Three-index conditions on a few orbitals: dimethylzinc (CH₃ZnCH₃) with C1–H1 at 2.2 Å, (6e, 8o)

The model geometry is D3d, with these bond lengths in Å: each Zn–C 2.04; C1–H1, C1–H2, C1–H3, C2–H4, C2–H5, C2–H6 1.09. Angles: C1–Zn–C2 180°, H1–C1–Zn 112°. Dihedrals: H1–C1–C2–H4 −60°, H2–C1–C2–H4 180°. From there C1–H1 is set to 2.2 Å, the pieces moving rigidly. H is the Coulomb Hamiltonian of 6 electrons in the 8 natural orbitals of a ¹A′ CASSCF/def2-SVP solution, with 21 inner orbitals (15 a′, 6 a″) kept full. This finite model is defined by its integrals in double precision, and its lower bounds say nothing about the continuum.

Orbitals (Cs labels; main atomic weights; outer means beyond the valence shells):
1 (a′): σ(C2–H5); C2 2p 48%, H5 1s 44%
2 (a′): σ(Zn–C2); C2 2p 57%, Zn 4s 18%
3 (a′): σ(C1–H1); H1 1s 53%, C1 2p 42%
4 (a′): σ*(C1–H1); C1 2p 46%, H1 1s 46%
5 (a′): σ*(Zn–C2); Zn 4s 36%, Zn 4p 18%, C2 2p 16%, non-valence 12%
6 (a′): σ*(C2–H5); H5 1s 50%, C2 2p 34%
7 (a′): outer
8 (a″): σ*(C2–H4, C2–H6); H4/H6 1s 30%, C2 2p 24%, non-valence 31%

The determinant Φ with occupations |22200000⟩ lies at −1856.5319 hartree. E is H's lowest singlet eigenvalue, in millihartree (mEh) from there, and −E will be called the correlation energy. On which orbitals must T1 and T2′ be imposed to mend the DQG lower bound?

Energy bounds are rounded outwards (lower ones down, upper ones up). The gaps and percentages that follow come from the printed numbers.

⟨H⟩ is linear in the one- and two-electron density matrices (the moments), so its minimum under conditions that every state obeys is a lower bound, here certified in interval arithmetic. The minimizing moments are called the optimum. With annihilators a, occupations n = a†a and their total N, ⟨B†B⟩ ≥ 0 for any linear combination B of monomials aa (D), a†a† (Q) or a†a (G). For aaa (T1) or a†aa (T2), the three-electron terms cancel in ⟨B†B + BB†⟩ ≥ 0. T2′ is ⟨B†B + CC†⟩ ≥ 0, where C is of type a†aa and B adds single annihilators to it. The moments are spin-invariant, and obey the sum rules ⟨X(N − 6)⟩ = ⟨XS_z⟩ = 0 for X = 1 or a†a.

Full CI (686 ¹A′ functions) gives a state Ψ with the leading weights |22200000⟩ 0.833, |22020000⟩ 0.139, |20202000⟩ 0.0088, |02200200⟩ 0.0058, |11201100⟩ 0.0029, |02200020⟩ 0.0022 and occupations 1.975, 1.970, 1.714, 0.286, 0.026, 0.019, 0.006, 0.003. Ψ proves E ≤ −114.1143 and is numerically exact, so a lower bound's gap to that is its own slack. DQG gives E ≥ −116.38 in 0.9 s, a gap of 2.2657 mEh, or 2.0% of the correlation energy.

Restricted to k orbitals, T1 and T2′ are matrices with one row for each operator, or k(2k² − k + 1) spin-adapted rows. The DQG optimum, with (uncertified) occupations 1.974, 1.967, 1.713, 0.286, 0.028, 0.020, 0.007, 0.004, violates them by over 10⁻⁵ on 13 of the 28 pairs, 54 of the 56 triples and 70 of the 70 quadruples of orbitals. An eigenvalue is the least value of a condition's mean square over B with coefficients of norm 1. Each line below adds the conditions on one of the most violated sets to DQG, or on all sets of a size at once, as separate matrices.
orbitals | rows | lowest eigenvalue | E ≥ | DQG gap closed
{6,7} | 14 | −0.00054 | −116.35 | 1.3%
{1,5} | 14 | −0.00053 | −116.38 | 0%
{3,4,8} | 48 | −0.0015 | −116.37 | 0.4%
{1,4,5} | 48 | −0.0014 | −116.37 | 0.4%
{3,4,7} | 48 | −0.0013 | −116.37 | 0.4%
{2,3,4,5} | 116 | −0.0033 | −116.32 | 2.6%
{1,2,3,4} | 116 | −0.0031 | −116.33 | 2.2%
{3,4,7,8} | 116 | −0.0025 | −116.36 | 0.9%
{1,2,5,6} | 116 | −0.0024 | −115.847 | 24%
all pairs | 392 | – | −116.28 | 4.4%
all triples | 2688 | – | −116.062 | 14%
all quadruples | 8120 | – | −115.117 | 56%

Now grow the best of those quadruples, 1 [σ(C2–H5)], 2 [σ(Zn–C2)], 5 [σ*(Zn–C2)] and 6 [σ*(C2–H5)], by adding each time the orbital that exposes the lowest eigenvalue. The DQG optimum violates T1 on the set. Take B₁ = a₆↓a₆↑a₁↑, B₂ = a₆↑a₅↑a₁↓, B₃ = a₆↓a₅↑a₂↑ and B₄ = a₆↑a₅↑a₂↓ (braces are anticommutators).
rounded mean of | Ψ | DQG
{B₁†, B₁} = n₁↑n₆↑n₆↓ + (1−n₁↑)(1−n₆↑)(1−n₆↓) = 1 − n₁↑ − n₆↑ − n₆↓ + n₁↑n₆↑ + n₁↑n₆↓ + n₆↑n₆↓ | 0.003369 | 0.002823
{B₂†, B₂} = n₁↓n₅↑n₆↑ + (1−n₁↓)(1−n₅↑)(1−n₆↑) | 0.003945 | 0.001813
{B₃†, B₃} = n₂↑n₅↑n₆↓ + (1−n₂↑)(1−n₅↑)(1−n₆↓) | 0.002447 | 0.001408
{B₄†, B₄} = n₂↓n₅↑n₆↑ + (1−n₂↓)(1−n₅↑)(1−n₆↑) | 0.003172 | 0.001380
{B₁†, B₂} = −[n₆↑ + (1−n₆↑)]a†₁↑a†₆↓a₅↑a₁↓ = −a†₁↑a†₆↓a₅↑a₁↓ | 0.000309 | 0.000407
{B₁†, B₃} = [n₆↓ + (1−n₆↓)]a†₁↑a†₆↑a₅↑a₂↑ = a†₁↑a†₆↑a₅↑a₂↑ | 0.000039 | 0.000205
{B₁†, B₄} = −[n₆↑ + (1−n₆↑)]a†₁↑a†₆↓a₅↑a₂↓ = −a†₁↑a†₆↓a₅↑a₂↓ | −0.000373 | −0.001308
{B₂†, B₃} = [n₅↑ + (1−n₅↑)]a†₁↓a†₆↑a₆↓a₂↑ = a†₁↓a†₆↑a₆↓a₂↑ | 0.000676 | 0.000432
{B₂†, B₄} = [n₅↑n₆↑ − (1−n₅↑)(1−n₆↑)]a†₁↓a₂↓ = −(1 − n₅↑ − n₆↑)a†₁↓a₂↓ | 0.000100 | −0.000604
{B₃†, B₄} = [n₅↑ + (1−n₅↑)]a†₂↑a†₆↓a₆↑a₂↓ = a†₂↑a†₆↓a₆↑a₂↓ | 0.000428 | 0.000840
For B = 2B₁ + 2B₂ − 3B₃ + 4B₄, the last column gives ⟨B†B + BB†⟩ = 4×0.002823 + 4×0.001813 + 9×0.001408 + 16×0.001380 + 8×0.000407 − 12×0.000205 − 16×0.001308 − 12×0.000432 − 16×0.000604 − 24×0.000840 = −0.001844, against 0.081283 in Ψ.
The DQG optimum violates T2′ on the set. Take B₁ = a†₁↓a₆↑a₂↑ and B₂ = a†₆↓a₆↑a₅↑.
rounded mean of | Ψ | DQG
{B₁†, B₁} = (1−n₁↓)n₂↑n₆↑ + n₁↓(1−n₂↑)(1−n₆↑) = n₁↓ − n₁↓n₂↑ − n₁↓n₆↑ + n₂↑n₆↑ | 0.0195 | 0.0166
{B₂†, B₂} = n₅↑n₆↑(1−n₆↓) + (1−n₅↑)(1−n₆↑)n₆↓ | 0.0011 | 0.0003
{B₁†, B₂} = [n₆↑ + (1−n₆↑)]a†₂↑a†₆↓a₅↑a₁↓ = a†₂↑a†₆↓a₅↑a₁↓ | −0.0041 | −0.0036
In the last column the cross term's size exceeds the Cauchy–Schwarz limit √(0.0166×0.0003) = 0.0022. For B = B₁ + 4B₂, ⟨B†B + BB†⟩ = 0.0166 + 16×0.0003 − 8×0.0036 = −0.0074, against 0.0043 in Ψ. With 116 rows on {1,2,5,6} (1.1 s), E ≥ −115.847: 24% of the DQG gap is closed.

Adding orbital 3, 4, 7 or 8 would expose an eigenvalue of −0.0020, −0.0016, −0.0020 or −0.00082, so 3 [σ(C1–H1)] is next. The previous optimum violates T2′ on the enlarged set. Take B₁ = a†₃↑a₅↑a₁↑ and B₂ = a†₃↑a₅↑a₂↑.
rounded mean of | Ψ | optimum
{B₁†, B₁} = n₁↑(1−n₃↑)n₅↑ + (1−n₁↑)n₃↑(1−n₅↑) = n₃↑ − n₁↑n₃↑ + n₁↑n₅↑ − n₃↑n₅↑ | 0.01130 | 0.00655
{B₂†, B₂} = n₂↑(1−n₃↑)n₅↑ + (1−n₂↑)n₃↑(1−n₅↑) | 0.00208 | 0.00022
{B₁†, B₂} = [(1−n₃↑)n₅↑ − n₃↑(1−n₅↑)]a†₁↑a₂↑ = −(n₃↑ − n₅↑)a†₁↑a₂↑ | −0.00104 | −0.00179
In the last column the cross term's size exceeds the Cauchy–Schwarz limit √(0.00655×0.00022) = 0.00120. For B = B₁ + 3B₂, ⟨B†B + BB†⟩ = 0.00655 + 9×0.00022 − 6×0.00179 = −0.00221, against 0.02378 in Ψ. With 230 rows on {1,2,3,5,6} (1.8 s), E ≥ −115.782: 26% of the DQG gap is closed.

Adding orbital 4, 7 or 8 would expose an eigenvalue of −0.0025, −0.0023 or −0.00081, so 4 [σ*(C1–H1)] is next. The previous optimum violates T1 on the enlarged set. For B = a₅↑a₄↑a₃↑, {B†, B} = n₃↑n₄↑n₅↑ + (1−n₃↑)(1−n₄↑)(1−n₅↑) = 1 − n₃↑ − n₄↑ − n₅↑ + n₃↑n₄↑ + n₃↑n₅↑ + n₄↑n₅↑ has the rounded mean 0.0000 in Ψ, but −0.0005 in that optimum.
The previous optimum violates T2′ on the enlarged set. For B = a†₂↓a₄↑a₃↑, {B†, B} = (1−n₂↓)n₃↑n₄↑ + n₂↓(1−n₃↑)(1−n₄↑) = n₂↓ − n₂↓n₃↑ − n₂↓n₄↑ + n₃↑n₄↑ has the mean 0.0001 in Ψ, but −0.0004 in that optimum. With 402 rows on {1,2,3,4,5,6} (3.9 s), E ≥ −115.395: 43% of the DQG gap is closed.

Adding orbital 7 or 8 would expose an eigenvalue of −0.0026 or −0.0011, so 7 [outer] is next. The previous optimum violates T1 on the enlarged set. Take B₁ = a₇↑a₃↓a₃↑ and B₂ = a₄↓a₃↑a₂↑.
rounded mean of | Ψ | optimum
{B₁†, B₁} = n₃↑n₃↓n₇↑ + (1−n₃↑)(1−n₃↓)(1−n₇↑) = 1 − n₃↑ − n₃↓ − n₇↑ + n₃↑n₃↓ + n₃↑n₇↑ + n₃↓n₇↑ | 0.14529 | 0.14401
{B₂†, B₂} = n₂↑n₃↑n₄↓ + (1−n₂↑)(1−n₃↑)(1−n₄↓) | 0.00004 | 0.00011
{B₁†, B₂} = −[n₃↑ + (1−n₃↑)]a†₃↓a†₇↑a₄↓a₂↑ = −a†₃↓a†₇↑a₄↓a₂↑ | −0.00041 | −0.00592
In the last column the cross term's size exceeds the Cauchy–Schwarz limit √(0.14401×0.00011) = 0.00398. For B = B₁ + 17B₂, ⟨B†B + BB†⟩ = 0.14401 + 289×0.00011 − 34×0.00592 = −0.02548, against 0.14291 in Ψ.
The previous optimum violates T2′ on the enlarged set. Take B₁ = a†₄↓a₇↑a₃↑ and B₂ = a†₃↓a₃↑a₂↑.
rounded mean of | Ψ | optimum
{B₁†, B₁} = n₃↑(1−n₄↓)n₇↑ + (1−n₃↑)n₄↓(1−n₇↑) = n₄↓ − n₃↑n₄↓ + n₃↑n₇↑ − n₄↓n₇↑ | 0.14528 | 0.14409
{B₂†, B₂} = n₂↑n₃↑(1−n₃↓) + (1−n₂↑)(1−n₃↑)n₃↓ | 0.00004 | 0.00014
{B₁†, B₂} = −[n₃↑ + (1−n₃↑)]a†₃↓a†₇↑a₄↓a₂↑ = −a†₃↓a†₇↑a₄↓a₂↑ | −0.00041 | −0.00592
In the last column the cross term's size exceeds the Cauchy–Schwarz limit √(0.14409×0.00014) = 0.00449. For B = B₁ + 18B₂, ⟨B†B + BB†⟩ = 0.14409 + 324×0.00014 − 36×0.00592 = −0.02367, against 0.14348 in Ψ. With 644 rows on {1,2,3,4,5,6,7} (13 s), E ≥ −114.2250: 95% of the DQG gap is closed.

Orbital 8 [σ*(C2–H4, C2–H6)] comes last. With 968 rows on {1,2,3,4,5,6,7,8} (16 s), E ≥ −114.1553: 98% of the DQG gap is closed, and 0.0410 mEh (0.036% of the correlation energy) is left.

Leaving one orbital out loses part of the full gain, from DQG to T1 and T2′ on all orbitals:
orbital | occupation in Ψ | E ≥ | share of the full gain lost
1 [σ(C2–H5)] | 1.975 | −115.798 | 74%
2 [σ(Zn–C2)] | 1.970 | −115.693 | 69%
3 [σ(C1–H1)] | 1.714 | −114.510 | 16%
4 [σ*(C1–H1)] | 0.286 | −114.521 | 16%
5 [σ*(Zn–C2)] | 0.026 | −115.691 | 69%
6 [σ*(C2–H5)] | 0.019 | −115.634 | 66%
7 [outer] | 0.006 | −115.148 | 45%
8 [σ*(C2–H4, C2–H6)] | 0.003 | −114.2250 | 3.1%

So 7 of the 8 orbitals, with 67% of the rows, bring 97% of what all 8 gain.